Quantum Max Cut on a ring of 15 with second-neighbour bonds

On 15 qubits, hᵢⱼ = (1 − SWAPᵢⱼ)/2 projects on a singlet. Bound the top eigenvalue λ of Σ hᵢⱼ over the 30 edges 1–2, 1–3, 1–14, 1–15, 2–3, 2–4, 2–15, 3–4, 3–5, 4–5, 4–6, 5–6, 5–7, 6–7, 6–8, 7–8, 7–9, 8–9, 8–10, 9–10, 9–11, 10–11, 10–12, 11–12, 11–13, 12–13, 12–14, 13–14, 13–15, 14–15.

Bounds are rounded outwards (lower ones down, upper ones up). Percentages come from the printed bounds, and the share of λ that the matching achieves is rounded down.

Any state's score bounds λ from below. A maximum cut, {1,4,5,8,9,12,13,15} | {2,3,6,7,10,11,14}, misses 1–15, 2–3, 4–5, 6–7, 8–9, 10–11, 12–13, 13–15, and scores 22/2 as a product state. Singlets on the matching 1–15, 2–4, 3–5, 6–8, 7–9, 10–12, 11–13 leave 1/4 on the other edges, and score 7 + 23/4 = 12.75.

From above, a star of d edges has Σh ≤ (d+1)/2, so the positive parts of 2⟨h⟩ − 1 form a fractional matching. Its dual, yᵢ + yⱼ ≥ 1 with y = 1/2 on every vertex, gives λ ≤ (30 + 7.5)/2 = 18.75.

Squares of Hermitian operators are nonnegative, and expand by h² = h and {hᵢⱼ, hᵢₖ} = (hᵢⱼ + hᵢₖ − hⱼₖ)/2. Images are under the 30 symmetries generated by (1 2)(3 15)(4 14)(5 13)(6 12)(7 11)(8 10) and (2 15)(3 14)(4 13)(5 12)(6 11)(7 10)(8 9).
  (10 − 4(h₁,₂ + h₁,₁₅) − 5(h₁,₃ + h₁,₁₄))² = 100 − 36(h₁,₂ + h₁,₁₅) − 42.5(h₁,₃ + h₁,₁₄) − 10(h₂,₃ + h₂,₁₄ + h₃,₁₅ + h₁₄,₁₅) − 8h₂,₁₅ − 12.5h₃,₁₄, weight 1, 15 images
The weighted sum is ≥ 0, with constant 15×100 = 1500. Dropping non-edges, each coefficient of −h should reach 93:
  15 edges like 1–2: 2×36 + 2×10 = 92, short by 1 each
  15 edges like 1–3: 2×42.5 + 8 = 93
Since h ≤ 1, λ ≤ (1500 + 15)/93 < 16.2904.

Diagonalization certifies 14.6644 ≤ λ ≤ 14.6645. Measured from the lower end, the stars are 28% off and these squares 11%. At level k of a hierarchy, a semidefinite program finds the best sum of squares of degree-k polynomials in Paulis or swaps:
  Pauli level 1 (7 moments): λ ≤ 19.6802, 34% off
  swap level 1 (175 moments, 0.1 s): λ ≤ 15.4231, 5.2% off
  Pauli level 2 (175 moments, 0.3 s): λ ≤ 15.1107, 3.0% off

Uncertified ⟨h⟩ at swap level 1 (in brackets, one of several top eigenstates, symmetrized), for one edge of each symmetry class: 0.36 (0.34) on 1–2, 0.66 (0.64) on 1–3. The relaxation puts 31.875 on the 105 pairs within {1…15}, where a total spin ≥ 1/2 allows (15 − 1)(15 + 3)/8 = 31.5. That constraint alone gives 15.2417, closing 24% of the gap.

Total spin 15/2 scores 0. For each lower total spin S, the top eigenvalue, and its bound from swap level 1 with ⟨hS²⟩ = S(S+1)⟨h⟩ imposed:
  S = 13/2, irrep [14,1], dimension 15 − 1 = 14: x/2 ≈ 3.083, where x⁴ − 14x³ + 66x² − 119x + 61 = 0; bound 3.484
  S = 11/2, irrep [13,2], dimension 105 − 15 = 90: 6.050; bound 6.745
  S = 9/2, irrep [12,3], dimension 455 − 105 = 350: 8.626; bound 9.436
  S = 7/2, irrep [11,4], dimension 1365 − 455 = 910: 10.853; bound 11.613
  S = 5/2, irrep [10,5], dimension 3003 − 1365 = 1638: 12.732; bound 13.307
  S = 3/2, irrep [9,6], dimension 5005 − 3003 = 2002: 13.904; bound 14.516
  S = 1/2, irrep [8,7], dimension 6435 − 5005 = 1430: 14.664; bound 15.242
Only S = 1/2 has a bound reaching λ.

By the printed squares alone, the matching achieves 12.75/16.2904 ≥ 78.2% of λ.